Rydberg blockade on a 27-site patch of the triangular lattice, at detuning Δ = 0

27 atoms sit on a triangular grid of spacing 1 (dots are empty):
 .   1   2   3   .
   4   5   6   7
 .   8   9  10   .
  11  12  13  14
15  16  17  18  19
  20  21  22  23
24  25   .  26  27
A radius of 1.9 blockades 105 pairs. No such pair may be doubly excited. In units of half the Rabi frequency, H = −Σ σˣᵢ − Δk on the allowed configurations, where k counts excited atoms and Δ = 0. Bound the lowest energy E₀.

Bounds, including those on Hψ/ψ, ⟨k⟩ and the cliques' levels, are rounded outwards (lower ones down, upper ones up). Widths come from the printed bounds.

Keeping the blockade only inside the cliques {1,8}, {2,4,5,9}, {3,6,7,10}, {11,12,16,17}, {13,14,18,19}, {15}, {20,21,24,25}, {22,23,26,27} enlarges the space, which can only lower the energy. Each clique is then a superatom whose drive grows as √size, with lowest level −√4 = −2, −√2 > −1.415 and −√1 = −1, so E₀ ≥ −6×2 − 1.415 − 1 = −14.415.

Off-diagonal elements are ≤ 0, so E₀ ≥ min Hψ/ψ for any ψ > 0 (Barta). The N(k) configurations with k excitations leave at most F(k) atoms free to be excited. Take ψ = 0.54ᵏ. Then Hψ/ψ (last column) is lowest for an excited set that leaves the most free:
k | N | such a set | its free atoms | F | −k/0.54 − 0.54F ≥
0 | 1 | {} | {1…27} | 27 | −14.58
1 | 27 | {24} | {1…14,16,17,18,19,22,23,26,27} | 22 | −13.74
2 | 246 | {1,3} | {9,11…27} | 18 | −13.43
3 | 945 | {15,25,26} | {1…10,13,14,17,19} | 14 | −13.12
4 | 1571 | {15,19,25,26} | {1…10,17} | 11 | −13.35
5 | 1083 | {15,17,19,25,26} | {1…8,10} | 9 | −14.12
6 | 287 | {4,15,17,19,25,26} | {3,6,7,10} | 4 | −13.28
7 | 24 | {2,8,10,15,17,19,25} | {26} | 1 | −13.51
8 | 1 | {2,8,10,15,17,19,25,26} | {} | 0 | −14.82
So this ψ gives E₀ ≥ −14.82. From above, ψ = 0.45ᵏ weights the rows by N×0.2025ᵏ, mostly k = 0 (3.6%), k = 1 (19.9%), k = 2 (36.8%), k = 3 (28.6%), k = 4 (9.6%) and k = 5 (1.3%). The unrounded weights give ⟨k⟩ ≥ 2.249, so E₀ ≤ −(2/0.45)⟨k⟩ ≤ −9.99.

Now let ψ be any function of k. Barta gives E₀ ≥ −13.47 if every ratio r(k) = ψ(k+1)/ψ(k) has F(k)r(k) ≤ 13.47 − k/r(k−1). Rounding each down:
  r(0) = 13.47/27 → 0.4988
  r(1) = (13.47 − 1/0.4988)/22 → 0.5211
  r(2) = (13.47 − 2/0.5211)/18 → 0.5351
  r(3) = (13.47 − 3/0.5351)/14 → 0.5616
  r(4) = (13.47 − 4/0.5616)/11 → 0.577
  r(5) = (13.47 − 5/0.577)/9 → 0.5338
  r(6) = (13.47 − 6/0.5338)/4 → 0.5574
  r(7) = (13.47 − 7/0.5574)/1 → 0.9116
and finally 13.47 − 8/0.9116 ≈ 4.7 ≥ 0. This is a tridiagonal eigenproblem with squared off-diagonals (k+1)F(k) = 27, 44, 54, 56, 55, 54, 28, 8. Rayleigh's upper bound replaces F(k) by its mean (k+1)N(k+1)/N(k), giving 27, 2²×246/27 ≈ 36.4, 3²×945/246 ≈ 34.6, 4²×1571/945 ≈ 26.6, 5²×1083/1571 ≈ 17.2, 6²×287/1083 ≈ 9.54, 7²×24/287 ≈ 4.10, 8²×1/24 ≈ 2.67.

Or each excited atom brings its own factor:
atoms | neighbours | factor | true occupation ≈
24, 27 | 24: {15,20,21,25} | 0.51 | 0.14
1, 3 | 1: {2,4,5,6,8} | 0.51 | 0.16
25, 26 | 25: {16,20,21,22,24} | 0.59 | 0.20
4, 7 | 4: {1,2,5,8,9,11} | 0.44 | 0.12
15, 19 | 15: {11,12,16,20,21,24} | 0.59 | 0.15
2 | 2: {1,3…7,9} | 0.59 | 0.06
20, 23 | 20: {11,15,16,17,21,24,25} | 0.44 | 0.05
11, 14 | 11: {4,8,9,12,15,16,17,20} | 0.44 | 0.07
5, 6 | 5: {1,2,3,4,6,8,9,10,12} | 0.44 | 0.04
8, 10 | 8: {1,4,5,6,9,11,12,13,16} | 0.59 | 0.07
16, 18 | 16: {8,11,12,13,15,17,20,21,22,25} | 0.51 | 0.04
21, 22 | 21: {12,15,16,17,18,20,22,24,25,26} | 0.44 | 0.02
12, 13 | 12: {5,8,9,10,11,13,15,16,17,18,21} | 0.44 | 0.05
17 | 17: {9,11,12,13,14,16,18,20,21,22,23} | 0.59 | 0.09
9 | 9: {2,4…8,10…14,17} | 0.51 | 0.03
Of the 4185 configurations, none is worse than the first of these three:
  {1,3,9,16,18,24,27} excited, none free: −7/0.51 ≥ −13.726
  {4,6,12,14,20,22} excited, none free: −6/0.44 ≥ −13.637
  none excited, all free: −7×0.51 − 8×0.59 − 12×0.44 ≥ −13.570
So E₀ ≥ −13.726, against −14.82 with one factor.

Barta's and Rayleigh's bounds, each optimized separately, with parameters counted after symmetry and widths relative to the 10.336 that driving provably gains:
  ψ(k), from the two tridiagonal eigenvalues (8 parameters): [−13.4649, −10.0481], 33%
  a factor per excited atom (15 parameters): [−13.6015, −10.2580], 32%
  × a function of k (22 parameters, 0.2 s): [−12.1769, −10.2770], 18%
  × a factor per free atom (37 parameters, 0.4 s): [−10.6932, −10.3304], 3.5%
  × pair factors at distance 2 in the blockade graph (109 parameters, 5 s): [−10.4433, −10.3347], 1.1%
  eigenvector (all 4185 configurations): [−10.3361, −10.3360]

Elsewhere ψ(k) gives [−5.47, −4.90] at Δ = −4, [−22.79, −17.31] at Δ = 2 and [−160.41, −160.13] at Δ = 20. For large Δ the ends approach −8Δ − 8/Δ and −8Δ − 2.67/Δ.